Is there a gap in a chain of 3 species with biased exchange?

Each site of an infinite chain has the states |0⟩, |1⟩, |2⟩, and H = Σhᵢ, where hᵢ acts on 2 consecutive sites as P₁ + P₂, with orthogonal projectors on
P₁: |01⟩ − 4|10⟩
P₂: the span of |11⟩, |22⟩
Bound Δ, the infimum of the positive spectrum over all finite defects and domain walls between zero-energy states.

All bounds are rounded outwards (lower ones down, upper ones up). The percentage after “at least” comes from the printed bounds, and is rounded down.

The moves conserve the counts N(1) and N(2). Up to period 3, the repeating patterns on which no term acts are 0, 02, 12 and 002.

Upper bounds. H maps a finite defect in such patterns only to other shapes and positions of it, and any positive level among these is at least Δ (z is the Bloch phase per step, tried at ±1). A search of hundreds of defects for low levels gave these examples:
- …000 201222 000… and …000 210222 000… form a closed class, which stays in place. On it 17H = [[35,−4], [−4,50]]. Here the lowest level is 2.
- …000 2012 000… and …000 2102 000… form a closed class, which stays in place. On it 17H = [[1,−4], [−4,16]]. Here there is 1 zero mode, and the next level is 1.
- …000 1 000… only hops, in steps of 1. On it 17H = 17 − 4z − 4z⁻¹. At z = 1 this is 9/17.

On 3 sites, h₁+h₂ splits the strings on which it acts into connected classes:
001 010 100: [[1,−4,0], [−4,17,−4], [0,−4,16]]/17, eigenvalues 0, 13/17, 21/17
011 101 110: [[18,−4,0], [−4,17,−4], [0,−4,33]]/17, eigenvalues 13/17, 21/17, 2
012 102 (and 1 more with this spectrum): [[1,−4], [−4,16]]/17, eigenvalues 0, 1
022 (and 5 more with this spectrum): 1
111 (and 1 more with this spectrum): 2

Lower bounds. Let εₘ be the least nonzero level of m consecutive terms with open ends. Terms more than 1 apart commute, so their products are ≥ 0, and ‖h‖ ≤ 1. Squaring the block and adding its translates, as Knabe did, then gives Δ ≥ (mεₘ − 1)/(m − 1). A semidefinite program also finds a γ for which H² − γH splits into positive m-term pieces and positive distant products, so Δ ≥ γ.
m | largest matrix | εₘ ≥ | in the class of | Knabe | unknowns in the program | γ | seconds
2 | 3 | 13/17 | 001 | 9/17 | 3 | 9/17 | 0.02
3 | 6 | 0.6672 | 0001 | 0.5008 | – | not run | 0.01
4 | 10 | 0.6192 | 00001 | 0.492 | – | not run | 0.03
5 | 20 | 0.5924 | 000001 | 0.4905 | – | not run | 0.08
6 | 35 | 0.5760 | 0000001 | 0.4912 | – | not run | 0.2
7 | 70 | 0.5652 | 00000001 | 0.492 | – | not run | 0.5

A short certificate, checked exactly, is M = {h₁,h₂} + ΣᵢΣ_P aᵢ(P) Pᵢ ≥ 0, where h = ΣP:
projector | a₁, a₂ | 1 − Σa
P₁ | 4/17, 4/17 | 9/17
P₂ | 0, 8/17 | 9/17
The anticommutators have total weight 1 at distance 1, as in H², and farther terms commute and have products ≥ 0. So the translates of M add up to at most H² − (9/17)H, and Δ ≥ 9/17. On each class of connected states on which a term acts, M is
001 010 100: [[4,−20,16], [−20,100,−80], [16,−80,64]]/289, eigenvalues 0 (×2), 168/289
011 101 110: [[174,−88,16], [−88,100,−148], [16,−148,608]]/289, eigenvalues 0.0611, 0.738, 2.25
012 102 (and 1 more with this spectrum): [[4,−16], [−16,64]]/289, eigenvalues 0, 4/17
022 (and 2 more with this spectrum): 8/17
111 (and 1 more with this spectrum): 42/17
112 (and 2 more with this spectrum): 0

The certificate meets the last defect's level, so Δ = 9/17 exactly. The level ε₇ exceeds Δ by at least 6.7%.